Using the spin of an open shell in a 2-RDM bound: 5 electrons in 6 orbitals of LiS at 1.88 Å

LiS, with its nuclei 1.88 Å apart along z. We keep 5 electrons in 6 localized ROHF/cc-pVDZ orbitals of the doublet, and freeze the other 14. Filled in the mean field: 1 = σ(Li–S), 2 = px(S). Half filled: 3 = py(S). Empty: 4 = py(Li), 5 = px(Li), 6 = σ*(Li–S).

H = Σ h_pq E_pq + ½ Σ (pq|rs)(E_pq E_rs − δ_qr E_ps), where E_pq = a_p†a_q + b_p†b_q, and a and b annihilate up and down electrons. Our bounds are for this finite model, defined by these rounded integrals, with h_pq = h_qp, (pq|rs) = (qp|rs) = (rs|pq) and all others zero. All energies are in millihartree.
h11 = −2536, h22 = −1932, h33 = −1961, h44 = −930, h55 = −954, h66 = −1084, h16 = 239, h25 = 232, h34 = 183
(11|11) = 549, (11|22) = 443, (11|33) = 452, (11|44) = 222, (11|55) = 229, (11|66) = 283, (22|22) = 431, (22|33) = 392, (22|44) = 199, (22|55) = 216, (22|66) = 257, (33|33) = 449, (33|44) = 209, (33|55) = 205, (33|66) = 259, (44|44) = 210, (44|55) = 189, (44|66) = 186, (55|55) = 210, (55|66) = 188, (66|66) = 208
(12|12) = 87, (13|13) = 88, (14|14) = 7, (15|15) = 9, (16|16) = 31, (23|23) = 24, (24|24) = 3, (25|25) = 28, (26|26) = 14, (34|34) = 21, (35|35) = 3, (36|36) = 13, (45|45) = 11, (46|46) = 21, (56|56) = 21
(11|16) = −79, (11|25) = −64, (11|34) = −53, (22|16) = −53, (22|25) = −67, (22|34) = −48, (33|16) = −57, (33|25) = −59, (33|34) = −60, (44|16) = −2, (44|25) = 1, (44|34) = 4, (55|16) = −4, (55|25) = 2, (55|34) = −1, (66|16) = −16, (66|25) = −15, (66|34) = −12
(12|15) = −19, (12|26) = −2, (12|56) = 24, (13|14) = −15, (13|36) = −4, (13|46) = 24, (14|36) = 7, (14|46) = 2, (15|26) = 7, (16|25) = 22, (16|34) = 19, (23|24) = −4, (23|35) = −6, (23|45) = 5, (24|35) = 3, (24|45) = 2, (25|34) = 19, (26|56) = 9, (35|45) = 1, (36|46) = 8

How cheaply can we narrow the window on the energy E of the lowest doublet, and how much comes from its spin alone? The variational 2-RDM (two-electron reduced density matrix) lower bound, or bootstrap, is a semidefinite program. Its unknowns are the one- and two-body moments (expectation values), and it minimizes ⟨H⟩ under conditions that the true state meets. The moments that it finds, the minimizer, need not be those of any state. They can be taken real, and averaged over spin rotations and the changes of orbitals' signs that leave H unchanged. For an open shell, averaging over rotations makes the program smaller but the bound weaker. We start with the sum rules ⟨N⟩ = 5, ⟨E_pq N⟩ = 5⟨E_pq⟩ and ⟨S²⟩ = ¾, and with ⟨O†O⟩ ≥ 0 for every O that removes two electrons (the P condition), adds two (Q) or moves one (G). Our plan from the start is to take the state with Sz = S in place of the average over rotations. In the first step we compare that with some cheap conditions, and then we set a target for the gap. At each later step we try further conditions, going on to larger ones, up to a limit, if none gains much. We shortlist them by their results, and from that list keep the cheapest that meets the target, or else the cheapest that gains at least nine tenths as much as the best.

For orbital 1, say, α1 = a1†a1, β1 = b1†b1, α1′ = 1 − α1, n1 = E11, m1 = 2 − n1, q1 = n1 − 1, S1 is its spin, and z1, s1 and d1 project on zero, single and double occupation. A configuration lists the number of electrons in each orbital. The upper bound comes from a trial state, here the lowest doublet eigenvector, at −6748.627. Its main configurations, with their weights rounded down, are 221000 99.0%, 211010 0.24%, 201020 0.20%, 210110 0.15%, 111011 0.12%, 120101 0.04%. Numbers are computed in floating point unless they are called proved. Proved bounds are rounded outwards. Unproved energies and gains can be off by 1 in their last digit, as we round them so that they add up. Working uses the printed numbers, an expectation value given without working uses the unrounded moments, and a 0 may be a small number rounded.

Step 1. P, Q and G give −6749.965, which leaves a gap of 1.338. We show a few of the moments, rounded, in units of 10⁻⁵. We mostly pick ones that differ a lot from the trial state's, or that a test below depends on.
moment | meaning | trial state | minimizer
m2 | holes in px(S) | 1063 | 4136
q3 | excess electrons in py(S) | −198 | 2450
z1 | σ(Li–S) empty | 54 | 132
m2n5 | holes in px(S) times electrons in px(Li) | 1369 | 2023
m2n6 | holes in px(S) times electrons in σ*(Li–S) | 288 | 428
E52 | an electron from px(S) to px(Li) | 4032 | 4491
E31² | a pair from σ(Li–S) to py(S) | −51 | −86
Against the trial state, the minimizer changes the terms of H that move no electrons by +2.12. Among the others, it saves most on moving an electron from px(S) to px(Li) (−0.79), then two electrons from px(S) and py(S) to py(Li) and px(Li) (−0.59), then an electron from py(S) to py(Li) (−0.47).

To find the numbered tests, we scan thousands of simple inequalities and equations at the minimizer, and pick a few that it breaks, favouring short ones with a large estimated gain. For contrast, we sometimes add one that it meets.

(1) An odd number of electrons in σ(Li–S) and σ*(Li–S) leaves a net spin. With Y = m1 + 2 m2 − 2 n5 − n6 − 1 and T = S1 + S6, Y + 2Tz is odd, so its square is at least 1, and averaging over rotations gives 3Y² + 4T² ≥ 3.
⟨Y²⟩ = ⟨1 − m1 + 8 n5 + 3 n6 + 2 z1 + 8 z2 + 8 d5 + 2 d6 + 4 m1m2 − 4 m1n5 − 2 m1n6 − 8 m2n5 − 4 m2n6 + 4 n5n6⟩ = 100000 − 363 + 8(1202) + 3(395) + 2(132) + 8(311) + 8(225) + 2(98) + 4(418) − 4(222) − 2(508) − 8(2023) − 4(428) + 4(182) = 97786
⟨T²⟩ = ⟨¾ s1 + ¾ s6 + 2 S1·S6⟩ = ¾(98) + ¾(200) + 2(−97) = 29.5
⟨3Y² + 4T² − 3⟩ = 3(97786) + 4(29.5) − 300000 = −6524, which is impossible. The trial state gives 731.

(2) An orbital that is empty or doubly occupied acts as a spin ½ (Anderson's pseudospin), which adding a pair flips. W = ¼[(n1 − 1)(n3 − 1) − (E13² + E31²)] is a product of the pseudospins of σ(Li–S) and py(S). It is ¼ or −¾ if neither is singly occupied, and otherwise 0. So W ≤ ¼(1 − s3).
⟨¼(1 − s3) − W⟩ = ⟨¼ − ¼ q3 − ¼ s3 + ¼ m1q3 + ½ E31²⟩ = 25000 − ¼(2450) − ¼(97495) + ¼(13) + ½(−86) = −26, which is impossible. The trial state gives 88. Mixing in 26/114 ≈ 23% of the trial state would repair it, so alone it can close at most that much of the gap.

(3) W = 2 S1·S6 + S1·S2 vanishes unless σ(Li–S) has an unpaired electron. If only orbital 6 has one too, W ≥ −3/2, and if only 2 has, W ≥ −¾. If both have, W is ¾ in the quartet and −¾ ± ½√3 in the doublets. So, rounding down, W ≥ −(13/8) s1.
⟨(13/8) s1 + 2 S1·S6 + S1·S2⟩ = (13/8)(98) + 2(−97) + (−88) ≈ −123, which is impossible. The trial state gives 37. So alone it can close at most 123/160 ≈ 77% of the gap.

Erdahl's T1 condition is ⟨O†O + OO†⟩ ≥ 0 for any sum O of products of three annihilators. The three-body terms cancel. Braces limit O to some orbitals. Three sets in braces give the orbitals for each of O's three factors. We can ask that a few orbitals have a positive reduced density matrix, with only the electron numbers and spins that the other orbitals can complete. Its higher moments are new unknowns, shared with any other condition on those orbitals.
A condition's cost is its number of Lagrange multipliers: one for an equation or inequality, and r(r + 1)/2 for each spin block with r rows, which makes 2034 for P, Q and G. Its least eigenvalue is that of its matrix at the current minimizer, in the moments' units, with a row for each distinct product of operators. Its gain is the rise in the bound when we add it and solve again. A density matrix has a row for each allowed state. Higher moments are chosen to make the least eigenvalue as large as possible, even where kept conditions share them.
Instead of averaging over rotations, we can take the member |ψ⟩ of the multiplet with Sz = S. Its up and down moments are then separate unknowns, the sum rules say that N↑ − 3, N↓ − 2 and S₊ = Σ a_p†b_p annihilate it, and each block has one change in Sz instead of one spin.
To search for good orbitals for a type of condition, we estimate the gains of many choices, solve with up to three of the most promising, and list the best. Other candidates may just take the orbitals of a numbered test. In all we solve with 15 conditions, and list 10.
condition | cost | least eigenvalue | gain
(1) alone | 1 | – | 0.139
(2) alone | 1 | – | 0.018
(3) alone | 1 | – | 0.058
(3) for every choice of orbitals | 120 | – | 0.058
T1 on {2,3,4,5} | 220 | −174 | 0.301
density matrices of {1,2,6}, {1,3,6}, {1,4,6} and {1,5,6} | 416 | −4.9 | 0.185
density matrix of {2,3,4,5} | 846 | −5.4 | 0.604
density matrix of {1,2,5,6} | 846 | −5.3 | 0.494
T1 on {1,3}{2,3,4,5}{1,2,3,5,6} | 1171 | −165 | 0.555
P, Q and G for Sz = S | 5772 | – | 0.994
Taking Sz = S gains most in this table, but we put a low cap on the others' cost. Adding all of T1 instead would gain 0.703 at a cost of 2695. As planned, we take Sz = S from now on, and the gap falls to 0.344. We set a target of 0.03.

Step 2.
moment | meaning | trial state | minimizer
q3 | excess electrons in py(S) | −198 | 91
z1 | σ(Li–S) empty | 54 | 101
α2 − β2 | spin density of px(S) | 283 | 624
α3 − β3 | spin density of py(S) | 99532 | 99220
E31E41 | electrons from σ(Li–S) to py(S) and from σ(Li–S) to py(Li) | 1284 | 2241

T2 is like T1, but for products of a creator followed by two annihilators. The negative eigenvalues of the whole T1 matrix, over spin orbitals, add up to −1078 in those units, with most weight on products of the orbitals 146 (7%), 126 (7%), 134 (7%) and 135 (5%). Those of T2 add up to −4502, led by 1†16 (3%), 2†15 (3%), 3†16 (3%) and 1†12 (3%).

(4) In a doublet, the spins of py(S) and py(Li) are correlated equally along every axis, since 3 S3z S4z − S3·S4 has spin 2, which can't couple ½ to ½.
⟨3 S3z S4z − S3·S4⟩ = ⟨½ α3α4 − ½ β3α4 − ½ α3β4 + a3†b4†b3a4 + ½ β3β4⟩ = ½(18) − ½(78) − ½(6) + 4 + ½(1) = −28.5, which is impossible.

(5) X = α1′ + β6 − β1′ takes integer values, so X(X − 1) ≥ 0.
⟨½X(X − 1)⟩ = ⟨β1′ − α1′β1′ + α1′β6 − β1′β6⟩ = 178 − 101 + 49 − 150 = −24, which is impossible. The trial state gives 18. So alone it can close at most 24/42 ≈ 57% of the gap.

(6) The spin of σ*(Li–S) can't pair fully with σ(Li–S) and px(Li) at once. They have spin j ≤ 1, and its product with a spin ½ is at least −(j + 1)/2. So S6·(S1 + S5) ≥ −s6.
⟨s6 + S1·S6 + S5·S6⟩ = 170 + (−101) + (−55) = 14, so it holds. The trial state gives 33.

T2′ extends T2 by letting each of its two squares add its own single annihilators, on any of the same orbitals, to O. Spin-resolved P, Q and G count only the part of O|ψ⟩ whose spin equals its Sz = M ≥ 0. With O′ = [S₊, O] and O″ = [S₊, O′], its squared norm is ⟨O†O⟩ − ⟨O′†O′⟩/(2M + 2) + ⟨O″†O″⟩/(2(2M + 2)(2M + 3)). The quadrupole sum rules say that all two-body operators of spin 2 have zero expectation in a doublet.
We solve with 16 conditions, and list 11.
condition | cost | least eigenvalue | gain
(5) alone | 1 | – | 0.017
density matrix of {1,6} | 26 | – | 0.020
quadrupole sum rules | 120 | – | 0.109
T2′ on {1,6} | 216 | −24 | 0.018
density matrix of {1,5,6} | 218 | – | 0.084
T2′ on {1,6}†{1}{3,4} | 440 | −26 | 0.063
spin-resolved Q | 786 | −1.5 | 0.001
spin-resolved P | 786 | −13 | 0.014
T2 on {1,3,6}†{1}{3,4,6} | 846 | −35 | 0.066
T1 on {1,5}{2,3}{1,2,6} | 884 | −48 | 0.096
spin-resolved G | 3294 | −41 | 0.122
We keep spin-resolved G, and the gap falls to 0.222.

Step 3.
moment | meaning | trial state | minimizer
q3 | excess electrons in py(S) | −198 | 86
s3 | py(S) singly occupied | 99732 | 99413
α2 − β2 | spin density of px(S) | 283 | 625
α3 − β3 | spin density of py(S) | 99532 | 99196
E31E41 | electrons from σ(Li–S) to py(S) and from σ(Li–S) to py(Li) | 1284 | 1803

The negative eigenvalues of T1 add up to −490, led by 126 (12%), 134 (8%), 235 (7%) and 146 (7%). Those of T2 add up to −2142, led by 2†16 (4%), 1†16 (3%), 1†12 (3%) and 2†15 (3%).

(7) In a doublet, the spins of px(S) and px(Li) are correlated equally along every axis, since 3 S2z S5z − S2·S5 has spin 2, which can't couple ½ to ½.
⟨3 S2z S5z − S2·S5⟩ = ⟨−½ α2′α5 + ½ β2′α5 + ½ α2′β5 + a2†b5†b2a5 − ½ β2′β5⟩ = −½(344) + ½(329) + ½(219) + 154 − ½(533) = −10.5, which is impossible.

We solve with 13 conditions, and list 8.
condition | cost | least eigenvalue | gain
T1 on {1,2,6} | 92 | −12 | 0.006
quadrupole sum rules | 120 | – | 0.044
density matrix of {1,5,6} | 218 | – | 0.046
T1 on {1,6}{2,6}{5,6} | 260 | −13 | 0.009
T2′ on {1}†{1,6}{2,5} | 440 | −16 | 0.011
T2 on {1,6}†{1,6}{2,5} | 672 | −30 | 0.068
spin-resolved Q | 786 | −2.6 | 0.002
spin-resolved P | 786 | −2.3 | 0.004
We keep T2 on {1,6}†{1,6}{2,5}, and the gap falls to 0.154.

Step 4.
moment | meaning | trial state | minimizer
d6 | σ*(Li–S) doubly occupied | 70 | 78
q3 | excess electrons in py(S) | −198 | 85
α2 − β2 | spin density of px(S) | 283 | 587
α3 − β3 | spin density of py(S) | 99532 | 99231
E61² | a pair from σ(Li–S) to σ*(Li–S) | −3548 | −3794
Against the trial state, the minimizer changes the terms of H that move no electrons by +0.277. Among the others, it saves most on moving a pair from σ(Li–S) to σ*(Li–S) (−0.076), then two electrons from σ(Li–S) and py(S) to py(Li) and σ*(Li–S) (−0.067), then two electrons from σ(Li–S) to py(S) and py(Li) (−0.067).

The negative eigenvalues of T1 add up to −298, led by 126 (9%), 136 (6%), 146 (5%) and 235 (5%). Those of T2 add up to −1288, led by 2†15 (3%), 2†16 (3%), 5†16 (3%) and 6†34 (3%).

(8) This tests the amplitude for moving two electrons from px(S) and px(Li) to py(S) and py(Li) with the T2 operators u = b6†a1a6, v = b6†a3a4 and w = b6†a2a5, writing (u,v) for ⟨u†v + vu†⟩.
(u,u) = ⟨α1α6β6′ + α1′α6′β6⟩ = ⟨α6 − α1′α6 + α1′β6 − α6β6⟩ = 158 − 114 + 48 − 78 = 14
(v,v) = ⟨α3α4β6′ + α3′α4′β6⟩ = ⟨β6 + α3α4 − α3β6 − α4β6⟩ = 175 + 36 − 139 − 40 = 32
(w,w) = ⟨α2α5β6′ + α2′α5′β6⟩ = ⟨α5 − α2′α5 + α2′β6 − α5β6⟩ = 441 − 340 + 84 − 50 = 135
(u,v) = ⟨a3†a4†a6a1⟩ = −16
(u,w) = ⟨a1†a6†a5a2⟩ = −19
(v,w) = ⟨a3†a4†a5a2⟩ = −44
For O = 2u + 2v + w, (O,O) = 4(14) + 4(32) + 135 + 8(−16) + 4(−19) + 4(−44) = −61, which is impossible. The trial state gives 33.

(9) In a doublet, the spins of px(Li) and σ*(Li–S) are correlated equally along every axis, since S5·S6 − 3 S5z S6z has spin 2, which can't couple ½ to ½.
⟨S5·S6 − 3 S5z S6z⟩ = ⟨−½ α5α6 + ½ β5α6 + ½ α5β6 − a5†b6†b5a6 − ½ β5β6⟩ = −½(29) + ½(54) + ½(50) − 32 − ½(22) = −5.5, which is impossible.

We solve with 24 conditions, and list 12. From a long list like this one we also drop some at random, but never the best of all.
condition | cost | least eigenvalue | gain
(8) with any coefficients | 6 | −6.8 | 0.008
quadrupole sum rules | 120 | – | 0.030
T1 on {1,3,4,6} | 620 | −12 | 0.012
spin-resolved Q | 786 | −0.01 | 0.000
spin-resolved P | 786 | −4.5 | 0.002
T2′ on {1,3,6} | 1896 | −2.7 | 0.001
T2′ on {1,5,6}†{1,2,6}{1,2,6} | 2070 | −9.0 | 0.005
T1 on {1,3,5}{1,3,5}{2,3,4,5,6} | 2180 | −17 | 0.040
T2′ on {1,2,5,6}†{1,6}{1,2,5} | 5676 | −13 | 0.038
all of T1 | 8610 | −25 | 0.109
T2 on {1,3,4,6}†{2,5}{1,3,4,6} | 10368 | −22 | 0.057
T2′ on {1,3,4,6}†{2,5}{1,3,4,6} | 12828 | −22 | 0.060
We keep all of T1, and the gap falls to 0.045.

Step 5.
moment | meaning | trial state | minimizer
q3 | excess electrons in py(S) | −198 | −65
s3 | py(S) singly occupied | 99732 | 99601
α2 − β2 | spin density of px(S) | 283 | 423
α3 − β3 | spin density of py(S) | 99532 | 99386
E41E63 | electrons from σ(Li–S) to py(Li) and from py(S) to σ*(Li–S) | 319 | 162

The negative eigenvalues of T2 add up to −165, led by 2†15 (11%), 5†26 (6%), 1†12 (4%) and 1†16 (4%).

(10) In a doublet, the spins of px(S) and py(S) are correlated equally along every axis, since S2·S3 − 3 S2z S3z has spin 2, which can't couple ½ to ½.
⟨S2·S3 − 3 S2z S3z⟩ = ⟨½ α2′α3 − ½ β2′α3 − ½ α2′β3 − a2†b3†b2a3 + ½ β2′β3⟩ = ½(334) − ½(610) − ½(30) − (−22) + ½(257) = −2.5, which is impossible.

We solve with 9 conditions, and list 8.
condition | cost | least eigenvalue | gain
quadrupole sum rules | 120 | – | 0.006
density matrix of {1,2,3} | 218 | – | 0.000
spin-resolved P | 786 | −1.4 | 0.001
spin-resolved Q | 786 | −0.66 | 0.001
T2′ on {1,2,5,6} | 9912 | −4.2 | 0.010
T2′ on {1,3,4,6}†{2,5}{1,3,4,6} | 12828 | −3.1 | 0.006
T2′ on {1,2,4,5,6}†{1,2,3,6}{1,3,5,6} | 34056 | −4.3 | 0.012
all of T2 | 102132 | −10 | 0.043
We keep all of T2, and the gap falls to 0.002.

That meets the target. All three spin-resolved conditions and the quadrupole sum rules, in place of our additions, would leave 0.174. Leaving out each addition in turn would lose 0.000, 0.000, 0.000 and 0.043. So all of T1, the costliest that the target can spare, could now be dropped, which would save 8610 and leave a gap of 0.002. For comparison, P, Q and G for Sz = S would leave 0.060 with all of T1 at a cost of 8610, or 0.002 with all of T2′ at a cost of 109632.

For the conditions that we kept, the Lagrange multipliers write H as a constant plus terms with nonnegative expectation values (a sum-of-squares certificate, too long to print). Rounding them and the trial state, checking in exact arithmetic and rounding the result outwards proves −6748.629 ≤ E ≤ −6748.626.
Evaluating the certificate in the trial state shows where the remaining gap is, rounded so as to add up: 0.001 in P and 0.001 in all of T2. The other conditions have under 0.001 each.